The equation of state of the Hubbard model with correlated hopping on the staggered dimer ladder

Spin-½ electrons move on an infinite one-dimensional lattice with sites A, B, C and D in each cell. Each cell's bonds, with the far end's cell offset in brackets, are of three types:
  α (strong legs): A–B, D–C(1), with t = 1, κ = 0.2
  β (weak legs): C–D, B–A(1), with t = 0.3, κ = 0.06
  γ (rungs): A–C, B–D, with t = 0.5, κ = 0.1
Each site has three bonds.

  H = Σ_bonds [−t T_ij + κ(X_ij + X_ji)] + Σ_sites U d_i,

with T_ij = Σ_σ (c†_iσ c_jσ + h.c.), n_i = n_i↑ + n_i↓, d_i = n_i↑ n_i↓ and X_ij = Σ_σ (c†_iσ c_jσ + h.c.) n_i,−σ. Here U = 6. Let e(n) be the ground-state energy per site at n electrons per site. What do bounds on it prove about the chemical potential, the charge gap at n = 1/2 and phase separation?

Bounds are rounded outwards (lower ones down, upper ones up), and the lines' intercepts down; a tiny safety margin can shift even round values. Percentages come from the printed numbers.

Lower bounds come from Anderson's argument. In a symmetry-averaged state equivalent terms have equal means, so one cell of H − μ Σ n_i has the same mean as any cluster operator h with the same total coefficient for each type of term. That mean is at least the lowest level of h over all particle numbers. All sites are equivalent. The coefficients are optimized on the sites A0 B0 D0 A1, and then on A0 B0 D0 A1 B1 C1 D1 C2, there with T_ij and S_i·S_j allowed on further pairs (S_i the spin at i), in 10 s a point. Sites are named by position, so B1 is site B of cell 1. Upper bounds are from matrix-product states of bond dimension up to 56. The gap between the two is given relative to the energy that the upper bound gains over uncorrelated sites, filled at random so as to minimize just the on-site terms.

At n = 1/2, with sites numbered from 1 as listed, the coefficients on four sites, at μ = −0.18, round to
  h = −2 T_12 − 0.6 T_24 − T_23 + 0.28 X_12 + 0.52 X_21 + 0.74 X_24 − 0.5 X_42 + 0.58 X_23 − 0.18 X_32 + 6.09 d_1 + 6.03 d_2 + 5.96 d_3 + 5.92 d_4 + 0.3 n_1 + 0.66 n_2 − 0.07 n_3 − 0.17 n_4.
With 0, 1, 2, … electrons the lowest levels are about 0.00, −1.91, −2.413, −2.403, −0.97, 4.57, 10.23, 17.55, 25.44. The proved minimum gives e ≥ [−2.4131 − 0.18 × 2]/4 ≥ −0.6933.

The table's other lower bounds, including all those on 8 sites, come from separate certificates that are not shown. Unless stated otherwise, what follows uses the better lower bound in each row. Each certificate holds at every density, as a line of slope μ below e(n).
n | lower bound, 4 sites | lower bound, 8 sites | upper bound | uncorrelated sites | gap | the better bound's line
1/4 | −0.4501 | −0.4124 | −0.3891 | 0 | 6.0% | −0.1387 − 1.095n
1/2 | −0.6933 | −0.5934 | −0.5709 | 0 | 3.9% | −0.5604 − 0.066n
3/4 | −0.5968 | −0.4854 | −0.4639 | 0 | 4.6% | −1.0899 + 0.806n
1 | −0.2402 | −0.2224 | −0.2195 | 0 | 1.3% | −4.0354 + 3.813n
5/4 | 1.0670 | 1.1567 | 1.1719 | 1.5000 | 4.6% | −5.9183 + 5.66n
3/2 | 2.5475 | 2.6256 | 2.6417 | 3.0000 | 4.5% | −6.6894 + 6.21n
7/4 | 4.2299 | 4.2469 | 4.2618 | 4.5000 | 6.3% | −7.7669 + 6.865n
Exactly, e(0) = 0 and e(2) = 6.

Since e is convex, its slopes on either side of n lie between those of any chords to a lower and a higher density. The best chords give:
  n = 1/4: μ ≥ (−0.4124 − 0)/0.25 ≥ −1.65 and μ ≤ (−0.5709 + 0.4124)/0.25 ≤ −0.63
  n = 1/2: μ ≥ (−0.5934 + 0.3891)/0.25 ≥ −0.82 and μ ≤ (−0.4639 + 0.5934)/0.25 ≤ 0.52
  n = 3/4: μ ≥ (−0.4854 + 0.5709)/0.25 ≥ 0.34 and μ ≤ (−0.2195 + 0.4854)/0.25 ≤ 1.07
  n = 1: μ ≥ (−0.2224 + 0.4639)/0.25 ≥ 0.96 and μ ≤ (1.1719 + 0.2224)/0.25 ≤ 5.58
  n = 5/4: μ ≥ (1.1567 + 0.2195)/0.25 ≥ 5.50 and μ ≤ (2.6417 − 1.1567)/0.25 ≤ 5.94
  n = 3/2: μ ≥ (2.6256 − 1.1719)/0.25 ≥ 5.81 and μ ≤ (4.2618 − 2.6256)/0.25 ≤ 6.55
  n = 7/4: μ ≥ (4.2469 − 2.6417)/0.25 ≥ 6.42 and μ ≤ (6 − 4.2469)/0.25 ≤ 7.02
The charge gap at n = 1/2, the jump of the slope, is at most 0.52 + 0.82 = 1.34. Chords cannot show that it is positive.

If two densities coexist, e is linear between them. That rules out these pairs, and any that enclose them:
  0 and 1/2: mixed with weights 1/2 and 1/2, they have energy at least −0.2967, but e(1/4) ≤ −0.3891;
  1/4 and 3/4: mixed with weights 1/2 and 1/2, they have energy at least −0.4489, but e(1/2) ≤ −0.5709;
  1/2 and 1: mixed with weights 1/2 and 1/2, they have energy at least −0.4079, but e(3/4) ≤ −0.4639;
  3/4 and 5/4: mixed with weights 1/2 and 1/2, they have energy at least 0.3356, but e(1) ≤ −0.2195;
  1 and 3/2: mixed with weights 1/2 and 1/2, they have energy at least 1.2016, but e(5/4) ≤ 1.1719;
  5/4 and 7/4: mixed with weights 1/2 and 1/2, they have energy at least 2.7018, but e(3/2) ≤ 2.6417;
  3/2 and 2: mixed with weights 1/2 and 1/2, they have energy at least 4.3128, but e(7/4) ≤ 4.2618.

At a given μ the density minimizes e − μn. A line a + sn and a trial value Φ of e − μn then require a + (s − μ)n ≤ Φ.
  At μ = 0.5 the state with n = 3/4 reaches −0.8389, so n ≥ (−0.8389 + 0.5604)/(−0.066 − 0.5) ≥ 0.49 and n ≤ (−0.8389 + 1.0899)/(0.806 − 0.5) ≤ 0.83.
  At μ = 2 the state with n = 1 reaches −2.2195, so n ≥ (−2.2195 + 1.0899)/(0.806 − 2) ≥ 0.94 and n ≤ (−2.2195 + 4.0354)/(3.813 − 2) ≤ 1.01.
  At μ = 3.5 the state with n = 1 reaches −3.7195, so n ≥ (−3.7195 + 1.0899)/(0.806 − 3.5) ≥ 0.97 and n ≤ (−3.7195 + 4.0354)/(3.813 − 3.5) ≤ 1.01.
  At μ = 5.5 the state with n = 1 reaches −5.7195, so n ≥ (−5.7195 + 4.0354)/(3.813 − 5.5) ≥ 0.99 and n ≤ (−5.7195 + 5.9183)/(5.66 − 5.5) ≤ 1.25.